Two protons and three neutrons in the 0d5/2 shell with a Gaussian force: bounds on the lowest I = 1/2, T = 1/2 level

Two protons and three neutrons occupy one j = 5/2 orbit, a finite basis of 12 states, as in the simplest model of ²¹Ne on a ¹⁶O core. In MeV,
H = −2 n₀ − 0.75 n₁ − 0.77 n₂ − 1.85 n₃ + 0.61 n₄ − 4.22 n₅,
where n_J counts the pairs of angular momentum J = 0, …, 5 (isospin 1 for even J, 0 for odd). The pair energies come, scaled and rounded, from an attraction ∝ exp(−r²/μ²) in even partial waves, and a repulsion half as strong in odd ones, with μ = 2 in units of the oscillator length. Bound E, the lowest of the two levels with total spin I = 1/2 and isospin T = 1/2.

Bounds are rounded outwards (lower ones down, upper ones up), and the certificate's collected terms down. Gaps and percentages come from the printed numbers.

⟨H⟩ depends only on the mean n_J ≥ 0, so minimizing it under any conditions that every state obeys bounds E from below. There are 5·4/2 = 10 pairs, so E ≥ 10·(−4.22) = −42.2. Written as a sum over pairs, T² fixes Y = n₀ + n₂ + n₄ at T(T + 1)/2 + 3·5·3/8 = 6. Likewise I² fixes X = 2 n₁ + 6 n₂ + 12 n₃ + 20 n₄ + 30 n₅ at I(I + 1) + 5·3·j(j + 1) = 3/4 + 525/4 = 132. These sum rules give −27.314, at n₀ = 27/5, n₄ = 3/5 and n₅ = 4.

The square of the rank-k multipole operator (k = 2, …, 5) can't be negative. Recoupled into pairs, it is G_k = 5 + 2 Σ R_k(J) n_J ≥ 0, with R_k(J) = −6(−1)^J{5/2 5/2 J; 5/2 5/2 k} (a 6j symbol). The isovector one (k ≥ 1) is G′_k = 15 + 2 (Σ_(J even) − 3 Σ_(J odd)) R_k(J) n_J ≥ 0. The SO(5) quasi-spin Casimir gives n₀ = [(5 − v)(13 − v)/4 + t(t + 1) − 3/4]/6 at seniority v and reduced isospin t. State counting allows (v, t) = (3, 1/2) and (5, 1/2), with n₀ = 5/6 and 0, so n₀ ≤ 5/6.

Of these 10 inequalities the minimum violates four. Each step imposes the violated one that raises the bound most. Bounds come from the unrounded minima.
1. Imposing n₀ ≤ 5/6 gives E ≥ −20.171, at n₀ = 5/6, n₁ = 19/28, n₂ = 31/6 and n₅ = 93/28. In its place, G′₁ (which was −13) would give −20.206, G₅ (which was −5.8) would give −20.948 and G₃ (which was −5.4) would give −26.158.
2. G′₁ = 15 − (70 n₀ − 186 n₁ + 46 n₂ − 66 n₃ − 10 n₄ + 150 n₅)/35 is −4.09 there. Imposing G′₁ ≥ 0 gives E ≥ −18.182, at n₀ = 5/6, n₁ ≈ 0.998, n₂ ≈ 4.53, n₄ ≈ 0.638 and n₅ ≈ 3.00.
Now all 10 hold. For a certificate, subtract the conditions with rounded multipliers, collect terms, and give all 10 pairs the lowest coefficient:
H ≥ H − 0.6386 (5/6 − n₀) − 0.4867 G′₁ − 3.034 (Y − 6) − 0.04295 (X − 132)
≥ 16.04073 − 3.42200 n₀ − 3.42237 n₁ − 3.42204 n₂ − 3.28318 n₃ − 3.42206 n₄ − 3.42265 n₅
≥ 16.04073 − 10·3.42265 ≥ −18.186. The unrounded certificate, which isn't printed, proves the stronger −18.182.
Leaving out one group at a time, the linear program falls to −20.171 without the G′_k and to −19.144 without seniority, and can spare the even-rank G_k or the odd-rank G_k.

Trial states in this sector bound E from above. One of greatest G₂, with n_J ≈ 0.68, 1.09, 3.04, 1.19, 2.29, 1.72, gives E ≤ −12.582. The best I = 1/2, T = 1/2 vector in 36 determinants (40 ms), with n_J ≈ 0.82, 0.66, 3.11, 1.65, 2.07, 1.69, gives E ≤ −13.445. The best vector's excess of 4.741 MeV over −18.186 comes from the certificate's terms (multiplier times value in the unrounded state), led by 0.4867·9.24 for G′₁ (95%) and 0.13947·1.65 for n₃ (5%).

For O of the form a†a†a† (T1) or a†a†a (T2), the three-body terms of O†O + OO† ≥ 0 cancel, which leaves 25 matrix conditions on the n_J, of size ≤ 6. Step 2 violates nine, above all T2 at rank 7/2 and isospin 1/2. That one implies −8 n₀ + 176 n₁ − 36 n₂ + 209 n₃ + 35 n₄ − 55 n₅ ≥ 0, where step 2 has −137, and this cut alone gives −18.017. With all 25, a minimum (uncertified) has n_J ≈ 0.83, 1.02, 3.89, 0.46, 1.27, 2.52.
conditions | E ≥ | gap | time
sum rules | −27.314 | 287% | <1 ms
linear program | −18.182 | 98% | 1 ms
+ T1 | −17.891 | 92% | 20 ms
+ T2 | −16.139 | 56% | 40 ms
Gaps to the upper bound are shares of the 4.83 MeV spread of the pair energies. So −16.139 ≤ E ≤ −13.445 MeV, with the lower bound from the T2 row, whose own certificate isn't printed.

Nearby spins have these numbers of levels, two lower bounds and upper bound.
I | levels | linear program | + T1, T2 | E ≤
1/2 | 2 | −18.182 | −16.139 | −13.445
3/2 | 3 | −18.373 | −16.939 | −16.175
5/2 | 4 | −18.584 | −17.133 | −16.109
7/2 | 4 | −17.538 | −16.227 | −15.158
9/2 | 4 | −17.471 | −16.170 | −15.228
11/2 | 3 | −16.679 | −15.355 | −13.640
13/2 | 2 | −16.121 | −14.787 | −14.102
15/2 | 1 | −14.944 | −13.574 | −10.508
The lowest T = 1/2 level lies at or below −16.175. Run on all 9 possible spins, listed or not, the linear program leaves I ≤ 11/2 for it, the least bound among the rest being −16.121 at I = 13/2. Adding T1 and T2 leaves I = 3/2, 5/2 or 7/2, the least bound among the rest being −16.170 at I = 9/2.